The second heavy-hole miniband of a GaAs/AlGaAs superlattice with four layers in 12.5 nm

At zero in-plane momentum, a heavy hole's envelope u(z) has H = −(d/dz) p (d/dz) + V, with p = (38.1/m) meV nm² for a relative mass m. These model layers repeat without end:

layer | material | d (nm) | V (meV) | m
1 | Al0.2Ga0.8As | 1.5 | 100 | 0.37
2 | GaAs | 6 | 0 | 0.35
3 | Al0.4Ga0.6As | 1 | 200 | 0.39
4 | GaAs | 4 | 0 | 0.35

Enclose miniband 2 for all Bloch vectors, in meV.

All bounds are rounded outwards (lower ones down, upper ones up). Widths, gaps and percentages come from the printed bounds.

A free (Neumann) cut lets u jump, so it can only lower the levels. A hard (Dirichlet) one forces u = 0, and can only raise them. Neither leaves any dependence on the Bloch vector. Cutting all four interfaces leaves boxes with levels V + p(jπ/d)², from j = 0 if free and j = 1 if hard. Here p ≈ 103, 108.857, 97.7, 108.857 and pπ²/d² ≈ 452, 29.8, 964, 67.1. Rounded outwards, the free levels start 0, 0, 29 and the hard ones 30, 68, 120.

Cutting through the middles of layers 1 and 3 leaves two wells.

between layers | lowest free levels ≥ | lowest hard levels ≤
1 and 3 | 13.3, 54.2 | 21.0, 84.0
3 and 1 | 22.2, 91.4 | 40.5, 161.6

Sorted, these put miniband 2 in [22.2, 40.5] and miniband 3 above 54.2, which proves a gap between them.

Each level is certified by a count. A layer's solution with end values u and w gives ⟨H − E⟩ = a(u² + w²) − 2buw, where q = √(|E − V|/p), a = pq cot qd and b = pq/sin qd (hyperbolic if E < V). Adding these forms gives an exact Schur complement, a cyclic matrix in which neighbouring interfaces couple by −b (the last by +b if u is antiperiodic). So the levels below E number Σ ⌊qd/π⌋, over layers with E > V, plus that matrix's negative pivots (Wittrick–Williams).

By Floquet theory the bottom of miniband 2 is the second antiperiodic level. At E = 28.4, with p and q unrounded in the later columns:

layer | E − V | q | qd | a | b
1 | −71.6 | 0.8339 | 1.251 | 101.20 | 53.55
2 | 28.4 | 0.5108 | 3.065 | −721.28 | 723.42
3 | −171.6 | 1.3253 | 1.325 | 149.15 | 74.03
4 | 28.4 | 0.5108 | 2.043 | −28.41 | 62.44

From the interface before layer 1, the diagonal is 72.79, −620.08, −572.13, 120.74 and the corner entry 62.44. These rounded entries have pivots 72.8, −659, 221, 0.47, of the same signs as the exact ones, so the count is 0 + 1 = 1 and the bottom is above 28.4.

The top of miniband 2 is the second periodic level. At E = 32.7:

layer | E − V | q | qd | a | b
1 | −67.3 | 0.8084 | 1.213 | 99.40 | 54.32
2 | 32.7 | 0.5481 | 3.288 | 403.22 | −407.61
3 | −167.3 | 1.3086 | 1.309 | 147.98 | 74.52
4 | 32.7 | 0.5481 | 2.192 | −42.73 | 73.39

From the interface before layer 1, the diagonal is 56.67, 502.62, 551.20, 105.25 and the corner entry −73.39. These rounded entries have pivots 56.7, 451, 182, −1.4, of the same signs as the exact ones, so the count is 1 + 1 = 2 and the top is below 32.7.

Bisecting on the same count gives the levels for each choice of cut:

cut at | bottom ≥ | top ≤ | excess over the last row's width | time
every interface | 0 | 68 | 1511% | –
every barrier | 22.2 | 40.5 | 334% | 0.1 s
middle of layer 1 only | 25.3 | 35.6 | 144% | 25 ms on average
middle of layer 2 only | 17.6 | 61.2 | 933% | –
middle of layer 3 only | 26.63 | 34.36 | 83% | –
middle of layer 4 only | 27.4 | 62.2 | 725% | –
no cut | 28.42 | 32.64 | – | 23 ms

The free cut in layer 1 loses about 3.1 at the bottom. Adding γu² just after it and subtracting γu² just before it changes nothing in the uncut crystal, but makes the bound 27.62 at γ = −31, 28.42 at γ = −61 and 23.98 at γ = −120 meV nm. These γ are chosen from the uncut crystal's edge state, as about half, once and twice its p(du/dz)/u ≈ −61.1 there.

With no cut, the bottom is also at most 28.43 and the top at least 32.63, so the width lies in [4.20, 4.22]. Miniband 1 ends in [16.80, 16.81], so the gap below lies in [11.61, 11.63]. Miniband 3 starts in [62.66, 62.67], so the gap above lies in [30.02, 30.04].